Cutting a seven-site cluster with 14 bonds into fragments: lower bounds in the Hubbard model

The seven sites have one orbital each, and the 14 bonds are 1–2–…–7, 1–6, 1–7, 2–4, 2–6, 3–6, 3–7, 4–7 and 5–7. The Hamiltonian is H = −Σ tᵢⱼhᵢⱼ + U Σ nᵢ↑nᵢ↓, where hᵢⱼ = Σσ (c†ᵢσ cⱼσ + h.c.) hops along a bond. The hopping tᵢⱼ is 2 on 2–4, and 1 on the other bonds, with U = 4.

We bound E₀, the lowest energy of this finite lattice model with eight electrons, using interacting pieces of at most six sites.

Bounds are rounded outwards (lower ones down, upper ones up), unless marked “about”. Gaps and percentages come from the printed numbers.

From above, the best determinant found, which breaks spin symmetry with |n↑ − n↓| up to 0.81, gives −2.730 and a Lanczos vector of spin 0 over 1225 determinants gives E₀ ≤ −3.522, with a hopping energy of −9.72. For a lower bound, put xᵢ = nᵢ − 1 and qᵢ = xᵢ²/2. Since Σxᵢ = 1, the on-site terms equal 4Σqᵢ + 2, and any multiple μ(Σxᵢ − 1) can be subtracted. If H is cut into pieces, E₀ is at least the sum of their lowest eigenvalues, each taken over all electron numbers N and spins S (Anderson's bound).

Start with the bonds. Each term is shared equally among those of the 14 pieces that contain it. Here μ = 4.2, which leaves a constant of 6.2. Like pieces share a row.

piece | how many | N, S | energy ≥
−h₁₂ + (4/3)q₁ + q₂ − 1.4x₁ − 1.05x₂ | 2 | 3, 1/2 | −1.646
−h₁₆ + (4/3)q₁ + 0.8q₆ − 1.4x₁ − 0.84x₆ | 4 | 3, 1/2 | −1.598
−h₂₃ + q₂ + q₃ − 1.05(x₂ + x₃) | 2 | 2, 0 | −1.562
−2h₂₄ + q₂ + q₄ − 1.05(x₂ + x₄) | 1 | 2, 0 | −3.532
−h₂₆ + q₂ + 0.8q₆ − 1.05x₂ − 0.84x₆ | 4 | 2, 0 | −1.607
−h₆₇ + 0.8(q₆ + q₇) − 0.84(x₆ + x₇) | 1 | 2, 0 | −1.640

So E₀ ≥ 6.2 − 2×1.646 − 4×1.598 − 2×1.562 − 3.532 − 4×1.607 − 1.640 = −18.208. The pieces' ground states disagree: ⟨q₂⟩ is 0.189 in {2, 3} but 0.227 in {1, 2} (the symmetry-averaged trial state has 0.185). Moving a little of a term to the piece where it contributes the higher energy raises the sum.

The next table tunes the shares, then adds a free-electron piece that spans the whole graph (its minimum is −Σ|one-electron levels|), and then lets overlapping pieces trade terms Sᵢ·Sⱼ, xᵢxⱼ and longer hops that cancel in the sum. Each entry has its own tuned μ. A piece that lies inside a larger one is dropped.

pieces | how many | sites in each | equal | tuned | free piece | trades | gap/hopping energy | seconds
bonds | 14 | 2 | −18.159 | −17.811 | −6.348 | −6.348 | 29% | 0.9
stars (a site and its neighbours) | 5 | 5–6 | −5.623 | −4.661 | −4.428 | −4.160 | 6.6% | 6.8
connected triples | 28 | 3 | −11.571 | −7.287 | −5.420 | −5.417 | 19% | 3.6
triangles and squares | 13 | 3–4 | −8.448 | −6.618 | −5.404 | −5.008 | 15% | 1.9
connected sets of four | 33 | 4 | −8.294 | −5.818 | −5.137 | −4.803 | 13% | 10
fused triangles and squares (joined in pairs where they share two or more sites) | 3 | 6 | −4.412 | −4.065 | −4.065 | −3.865 | 3.5% | 12

For the fused triangles and squares, the three steps remove 39%, 0% and 22% of the equal shares' gap. Without the free piece, the tuned bonds do worse than simply dropping U, which gives about −11.30.

Here is a whole certificate on the fused triangles and squares, with the shares from the column “tuned” rounded. Here μ = 1.07, which leaves a constant of 3.07. Copies are images under the symmetry (1↔5, 2↔4, 6↔7). A piece's slack is its mean in the symmetry-averaged trial state less its bound.

piece | copies | N, S | energy ≥ | slack
−0.98h₁₂ − 0.96(h₁₆ + h₁₇) − 0.75h₂₃ − 0.99h₂₄ − 0.49(h₂₆ + h₄₇) − 0.25h₃₄ − 0.45h₃₆ − 0.55h₃₇ − 0.48h₆₇ + 3.87q₁ + 2.57q₂ + 2q₃ + 1.37q₄ + 2.55q₆ + 1.31q₇ − 1.04x₁ − 0.68x₂ − 0.535x₃ − 0.4x₄ − 0.61x₆ − 0.44x₇ | 2 | 6, 0 | −3.506 | 0.265
−0.02(h₁₂ + h₂₄ + h₂₆ + h₄₅ + h₄₇) − 0.04(h₁₆ + h₁₇ + h₅₆ + h₅₇ + h₆₇) + 0.13(q₁ + q₅) + 0.06(q₂ + q₄) + 0.14(q₆ + q₇) − 0.03(x₁ + x₅) + 0.01(x₂ + x₄) − 0.02(x₆ + x₇) | 1 | 6, 0 | −0.130 | 0.019

So E₀ ≥ 3.07 − 2×3.506 − 0.130 = −4.072. The slacks of all copies add up to 0.549, which is this certificate's gap up to rounding, and 97% of that lies in the piece on {1, 2, 3, 4, 6, 7} and its image. The best entry in the table of all the cuts gives −3.865 ≤ E₀ ≤ −3.522.